Magnetization curves of an Ising model on the trillium lattice, with J₁, J₂, J₃, J₄ and J₅

The infinite trillium lattice has sites (2,1,−1), (0,0,0), (−1,2,1), (1,−1,2), repeated with periods (4,0,0), (0,4,0) and (0,0,4), with metric R² = x² + y² + z². Each site has a spin σ = ±1, and H = Σ J σᵢσⱼ, counting each pair once, with couplings labelled by symmetry class.

class | R² | example | pairs per site
1 | 6 | (2,1,−1) to (0,0,0) | 3
2 | 14 | (0,0,0) to (3,2,1) | 6
3 | 16 | (0,0,0) to (4,0,0) | 3
4 | 22 | (0,0,0) to (−3,3,2) | 3
5 | 30 | (0,0,0) to (−5,2,1) | 6

Bound the least energy per site E₀ at each magnetization M from 0 to 1, for (J₁, J₂, J₃, J₄, J₅) = (20, 11, −18, 3, 7), (12, 5, −3, 1, 3) and (20, −3, −7, 5, 4).

With spatial averages M = ⟨σ⟩ and C = ⟨σᵢσⱼ⟩, the energy per site is E = 3J₁C₁ + 6J₂C₂ + 3J₃C₃ + 3J₄C₄ + 6J₅C₅. An inequality that holds in every state of a small cluster can be averaged over all the cluster's symmetry images. That makes it a linear constraint on these moments in any configuration, periodic or not. Below, a, b, c, … are the values on a cluster's sites, in order, and brackets give the classes of their pairs. Coexisting domains of two structures attain the chord between their points (M, E). Kanamori's method proves a chord to be E₀ by writing E minus the chord as a sum of nonnegative terms.

For (20, 11, −18, 3, 7), E = 60C₁ + 66C₂ − 54C₃ + 9C₄ + 42C₅. A search of periodic cells suggests these structures, with moments (M, C₁, C₂, C₃, C₄, C₅):
I: σ = −1 only where z ≡ 1 mod 2 (4-site cell); (0, −1/3, −1/3, 1, −1/3, −1/3); E = −113
II: σ = −1 only where x ≡ 1 mod 4 (4-site cell); (1/2, 0, 0, 1, 0, 0); E = −54
III: σ = +1 everywhere; (1, 1, 1, 1, 1, 1); E = 123

On the triangle a (1,3,−2), b (0,0,0), c (4,0,0) [ab in class 2; bc in 3; ac in 4], ⟨(a+b−c)²⟩ = 3 + 2C₂ − 2C₃ − 2C₄ ≥ 1, as the sum is odd, so L₁ = 1 + C₂ − C₃ − C₄ ≥ 0.
On the triangle a (0,0,0), b (4,0,0), c (3,2,1) [bc in 1; ac in 2; ab in 3], (b+c−a)² ≥ 1 gives L₂ = 1 + C₁ − C₂ − C₃ ≥ 0.
On the tetrahedron a (−2,1,−1), b (0,4,0), c (3,2,1), d (1,−1,2) [ab, bc, cd in 2; ad in 4; ac, bd in 5], ⟨(a+b+c+d−1)²⟩ = 5 − 8M + 6C₂ + 2C₄ + 4C₅ ≥ 1, so L₃ = 2 − 4M + 3C₂ + C₄ + 2C₅ ≥ 0.
On the tetrahedron a (2,1,−1), b (0,0,0), c (3,−2,1), d (1,3,2) [ab in 1; ac, ad, bc, bd in 2; cd in 5], ⟨(a+b+c+d−1)²⟩ = 5 − 8M + 2C₁ + 8C₂ + 2C₅ ≥ 1, so L₄ = 2 − 4M + C₁ + 4C₂ + C₅ ≥ 0.
Chord I–II is exact, as E − (118M − 113) = (7/2)L₁ + 43L₂ + (25/2)L₃ + 17L₄ + (15/2)(1 − C₃) ≥ 0.
On (0,0,0), (−5,2,1) [in class 5], L₅ = ⟨(1−a)(1−b)⟩ = 1 − 2M + C₅ ≥ 0.
On (0,0,0), (−3,3,2) [in class 4], L₆ = ⟨(1−a)(1−b)⟩ = 1 − 2M + C₄ ≥ 0.
On (0,0,0), (3,2,1) [in class 2], L₇ = ⟨(1−a)(1−b)⟩ = 1 − 2M + C₂ ≥ 0.
On (2,1,−1), (0,0,0) [in class 1], L₈ = ⟨(1−a)(1−b)⟩ = 1 − 2M + C₁ ≥ 0.
Chord II–III is exact, as E − (354M − 231) = 54L₁ + 42L₅ + 63L₆ + 12L₇ + 60L₈ ≥ 0.

So in a field, with energy E − hM, M = 0 for 0 < h < 118, M = 1/2 for 118 < h < 354 and M = 1 for h > 354. A linear program at fixed M also bounds E₀, starting from the range that the one-site moment leaves each term alone (Fréchet's inequalities). The table gives its bound at the M of I and II as larger clusters are admitted, and the worst gap there, relative to the 113 by which I beats a random arrangement with the same M, which has E = 0.

M | 0 | 1/2 | gap
each term alone (Fréchet) | −231 | −54 | 104%
plus L on ≤ 3 sites | −231 | −54 | 104%
plus L on ≤ 4 sites | −113 | −54 | 0

For (12, 5, −3, 1, 3), E = 36C₁ + 30C₂ − 9C₃ + 3C₄ + 18C₅. The candidates are:
I: M = 0, E = −38
IV: σ = −1 only where z ≡ 0, 1, 4 mod 7 (28-site cell); (1/7, −1/3, −1/7, 17/21, 1/21, −11/21); E = −230/7
II: M = 1/2, E = −9
III: M = 1, E = 78

On (−2,1,−1), (0,0,0), (3,2,1) [ab in 1; bc in 2; ac in 5], (a+b+c)² ≥ 1 gives L₉ = 1 + C₁ + C₂ + C₅ ≥ 0.
On the tetrahedron a (−2,1,−1), b (0,0,0), c (−1,2,1), d (1,−1,2) [ab, ac, bc, bd in 1; cd in 2; ad in 4], ⟨(a+b+c+d−1)²⟩ = 5 − 8M + 8C₁ + 2C₂ + 2C₄ ≥ 1, so L₁₀ = 2 − 4M + 4C₁ + C₂ + C₄ ≥ 0.
Chord I–IV is exact, as E − (36M − 38) = 6L₁ + 3L₂ + (7/2)L₃ + 11L₉ + (11/2)L₁₀ ≥ 0.
On (−6,1,−1), (0,0,0), (−1,2,1) [bc in 1; ac in 5; ab in a further class 7′, with R² = 38], (a+b+c)² ≥ 1 gives 1 + C₁ + C₅ + C₇′ ≥ 0. On (0,−4,0), (4,0,0), (−1,2,1) [bc in 5; ab in a further class 6′, with R² = 32; ac in 7′], (b+c−a)² ≥ 1 gives 1 + C₅ − C₆′ − C₇′ ≥ 0. On the tetrahedron a (−4,0,0), b (0,0,0), c (0,4,0), d (1,−1,2) [bd in 1; ab, bc in 3; ad, cd in 5; ac in 6′], ⟨(a−b+c+d−1)²⟩ = 5 − 4M − 2C₁ − 4C₃ + 4C₅ + 2C₆′ ≥ 1, so 2 − 2M − C₁ − 2C₃ + 2C₅ + C₆′ ≥ 0. Adding these three cancels C₆′ and C₇′ and leaves 4 − 2M − 2C₃ + 4C₅ ≥ 0, or L₁₁ = 2 − M − C₃ + 2C₅ ≥ 0.
Chord IV–II is not proved: E − ((334/5)M − 832/19) = (591/95)L₁ + (191/190)L₃ + (298/95)L₄ + (693/95)L₅ + (1561/190)L₁₀ + (264/95)L₁₁ ≥ 0 falls 132/95 short, at moments (5/19, −5/19, −1/19, 15/19, 3/19, −9/19) for which no structure was found.
Chord II–III is exact, as E − (174M − 96) = 9L₁ + 18L₅ + 12L₆ + 21L₇ + 36L₈ ≥ 0.
So M = 0 for 0 < h < 36 and M = 1 for h > 174. This leaves out the structures next to an unproved chord. At M = 0 the linear program's bound, with Fréchet's inequalities always kept, drops from −38 to −603/14 without L₉ and −46 without L₁₀. No other single L matters there.

For (20, −3, −7, 5, 4), E = 60C₁ − 18C₂ − 21C₃ + 15C₄ + 24C₅. The candidates are:
I: M = 0, E = −48
IV: M = 1/7, E = −324/7
V: σ = −1 only where z ≡ 0 mod 3 (12-site cell); (1/3, −1/3, 1/9, 5/9, 5/9, −1/3); E = −100/3
II: M = 1/2, E = −21
III: M = 1, E = 60

On (4,0,0), (−1,−2,1), (1,3,2) [ac in 4; ab, bc in 5], (a+b+c)² ≥ 1 gives L₁₂ = 1 + C₄ + 2C₅ ≥ 0.
On a (0,0,0), b (4,0,0), c (3,2,1), d (1,−1,2), e (1,3,2) [ad, bc, ce in 1; ac, ae, bd, cd in 2; ab, de in 3; be in 4], ⟨(b+c+e−a−d)²⟩ = 5 + 6C₁ − 8C₂ − 4C₃ + 2C₄ ≥ 1, so L₁₃ = 2 + 3C₁ − 4C₂ − 2C₃ + C₄ ≥ 0.
Chord I–IV is exact, as E − (12M − 48) = (3/4)L₃ + (39/2)L₉ + (9/4)L₁₀ + (3/2)L₁₂ + (21/2)L₁₃ ≥ 0.
On (0,−4,0), (4,0,0), (−1,2,1) [bc in 5; ab in 6′; ac in 7′], (b+c−a)² ≥ 1 gives 1 + C₅ − C₆′ − C₇′ ≥ 0. On the tetrahedron a (−4,0,0), b (0,0,0), c (0,4,0), d (1,−1,2) [bd in 1; ab, bc in 3; ad, cd in 5; ac in 6′], ⟨(a−b+c+d−1)²⟩ = 5 − 4M − 2C₁ − 4C₃ + 4C₅ + 2C₆′ ≥ 1, so 2 − 2M − C₁ − 2C₃ + 2C₅ + C₆′ ≥ 0. On the tetrahedron a (0,0,0), b (4,0,0), c (−1,−2,1), d (5,−1,2) [ac, bd in 1; ab in 3; ad, bc in 5; cd in 7′], ⟨(a+b+c+d−1)²⟩ = 5 − 8M + 4C₁ + 2C₃ + 4C₅ + 2C₇′ ≥ 1, so 2 − 4M + 2C₁ + C₃ + 2C₅ + C₇′ ≥ 0. Adding these three cancels C₆′ and C₇′ and leaves L₁₄ = 5 − 6M + C₁ − C₃ + 5C₅ ≥ 0.
Chord IV–V is not proved: E − (68M − 1108/19) = (82/57)L₁ + (177/19)L₅ + (176/19)L₁₀ + (72/19)L₁₁ + (409/57)L₁₃ + (27/19)L₁₄ ≥ 0 falls 44/19 short, at moments (5/19, −5/19, −1/19, 15/19, 3/19, −9/19) for which no structure was found.
Chord V–II is not proved: E − (74M − 1138/19) = (121/57)L₁ + (9/38)L₃ + (303/19)L₅ + (355/38)L₁₀ + (72/19)L₁₁ + (430/57)L₁₃ ≥ 0 falls 36/19 short.
Chord II–III is exact, as E − (162M − 102) = 24L₅ + (21/2)L₆ + (93/2)L₈ + (9/2)L₁₃ + 12(1 − C₃) ≥ 0.
So M = 0 for 0 < h < 12 and M = 1 for h > 162. This leaves out the structures next to an unproved chord. At M = 0 the linear program's bound drops from −48 to −732/13 without L₉, −54 without L₁₀, −51 without L₁₂ and −66 without L₁₃. No other single L matters there.

The searches whose results were kept took 0.4 s, with candidate clusters and inequalities already listed.